Quantum free energy of scalar vibrations on a three-dimensional net with coordination 3 and 6 at T = 1/10

The infinite net has sites A to E in each cell (r₁,r₂,r₃). The bonds are A–A(0,0,1), A–B, A–B(0,−1,0), A–E, A–E(0,−1,−1), B–C, C–D, C–D(0,1,0), D–E(−1,0,0) and their translates, where a bare letter means cell 0. Each site has one displacement u, with mass 2 on A and 1 on B, C, D, E. Bonds have energy ½κ(u − u′)², with κ = 1 on every bond. With ħ and Boltzmann's constant 1, bound W, the excess of the quantum over the classical free energy per mode.

Bounds are rounded outwards (lower ones down, upper ones up), and the gaps between them come from the printed numbers.

W is the mean of g = T ln(sinh y/y), y = 5√x, over the eigenvalues x = ω² of D, the matrix of force constants with each row divided by the mass of its site. As a sum of T ln(1 + x/ν²) over Matsubara frequencies ν, g(x) has derivatives of alternating sign. The largest absolute row sum of D is 6, so x ≤ 6.

Site A has two springs to mass 2 and four springs to mass 1, so Dᵢᵢ = 3 and (D²)ᵢᵢ = 3² + 2×1/4 + 4×1/2 = 23/2.
Each of the two sites B and E has two springs to mass 2 and one spring to mass 1, so Dᵢᵢ = 3 and (D²)ᵢᵢ = 3² + 2×1/2 + 1 = 11.
Each of the two sites C and D has three springs to mass 1, so Dᵢᵢ = 3 and (D²)ᵢᵢ = 3² + 3×1 = 12.

For k = 0, 1, …, the moments mₖ = ⟨xᵏ⟩ begin 1, 3, 23/2, 99/2, 1815/8, 8645/8, 84523/16, 2105427/80. The means of (6 − x)xᵏ begin 3, 13/2, 39/2, 561/8, 2245/8, 19217/16.

A Gauss, Radau or Lobatto rule replaces the spectrum by a few weighted nodes with the same moments up to order K, fixing none, one or both ends of x's range as nodes. The others are the roots of a polynomial that is orthogonal under the weight which vanishes at those ends. The rule integrates a Hermite interpolant of g, whose remainder has one sign, so rules with a node at 0 give lower bounds and the others upper bounds.
K = 1: Lobatto gives (1/2) g(0) + (1/2) g(6), so W ≥ 0.452.
   Gauss gives g(3), so W ≤ 0.581.
K = 2: Radau gives (5/23) g(0) + (18/23) g(23/6), so W ≥ 0.533.
   Radau gives (18/23) g(13/6) + (5/23) g(6) ≈ 0.366 + 0.197, so W ≤ 0.563.
K = 3: Lobatto gives (5/36) g(0) + (13/18) g(3) + (5/36) g(6) ≈ 0 + 0.419 + 0.126, so W ≥ 0.545.
   Gauss, from the roots of 2x² − 12x + 13, gives 0.5000 g((6 − √10)/2) + 0.5000 g((6 + √10)/2) ≈ 0.174 + 0.382, so W ≤ 0.556.
K = 4: Radau, from the roots of 260x² − 1782x + 2541, gives (185/2541) g(0) + 0.5268 g(2.023) + 0.4004 g(4.831) ≈ 0 + 0.23478 + 0.31630, so W ≥ 0.5510.
   Radau, from the roots of 260x² − 1338x + 1209, gives 0.40040 g(1.1693) + 0.5268 g(3.977) + (185/2541) g(6) ≈ 0.1212 + 0.3676 + 0.0659, so W ≤ 0.5547.
K = 5: Lobatto, from the roots of 4836x² − 29224x + 35499, gives 0.050908 g(0) + 0.45435 g(1.684) + 0.44704 g(4.359) + 0.047702 g(6) ≈ 0 + 0.1783 + 0.3308 + 0.0432, so W ≥ 0.5523.
   Gauss, from the roots of 740x³ − 6580x² + 16281x − 9803, gives 0.2776 g(0.8905) + 0.4258 g(2.938) + 0.29662 g(5.0635) ≈ 0.0687 + 0.2439 + 0.2414, so W ≤ 0.5540.
K = 6: Radau, from the roots of 78424x³ − 778060x² + 2278692x − 1827811, gives 0.031424 g(0) + 0.351192 g(1.31257) + 0.37612 g(3.4265) + 0.24126 g(5.1821) ≈ 0 + 0.11553 + 0.23835 + 0.19921, so W ≥ 0.55309.
   Radau, from the roots of 86744x³ − 690596x² + 1493076x − 773765, gives 0.220544 g(0.759725) + 0.394363 g(2.49422) + 0.35721 g(4.7074) + 0.027883 g(6) ≈ 0.048360 + 0.202583 + 0.277592 + 0.025231, so W ≤ 0.55377.

Gaps are relative to the last row's midpoint, W ≈ 0.554, and some odd K are skipped.
K | W ≥ | W ≤ | gap/W
6 | 0.55309 | 0.55377 | 0.12%
7 | 0.55330 | 0.55364 | 0.061%
8 | 0.55345 | 0.55361 | 0.029%
10 | 0.553532 | 0.553568 | 0.0065%
12 | 0.5535476 | 0.5535577 | 0.0018%
14 | 0.5535519 | 0.5535548 | 0.00052%
16 | 0.55355297 | 0.55355384 | 0.00016%
These rules and 16 exact moments took 0.2 s. The Wigner–Kirkwood series begins 5/4 − 575/144 + 6875/252 − 1890625/8064 ≈ −209.9, with growing terms. At K = 8, knowing only x ≤ 12 gives W ≤ 0.55363, and having no ceiling W ≤ 0.55364, which multiply the gap by 1.1 and 1.2.

Doubling the mass of every B changes the moments to 1, 27/10, 39/4, 1611/40, 14267/80, …, and K = 16 then gives 0.51181528 ≤ W′ ≤ 0.51181611. The reduced isotopic partition-function ratio r per B has ln r = 5(W − W′)/T, so 2.086843 ≤ ln r ≤ 2.086928, where Bigeleisen and Mayer's first-order formula gives 6.25.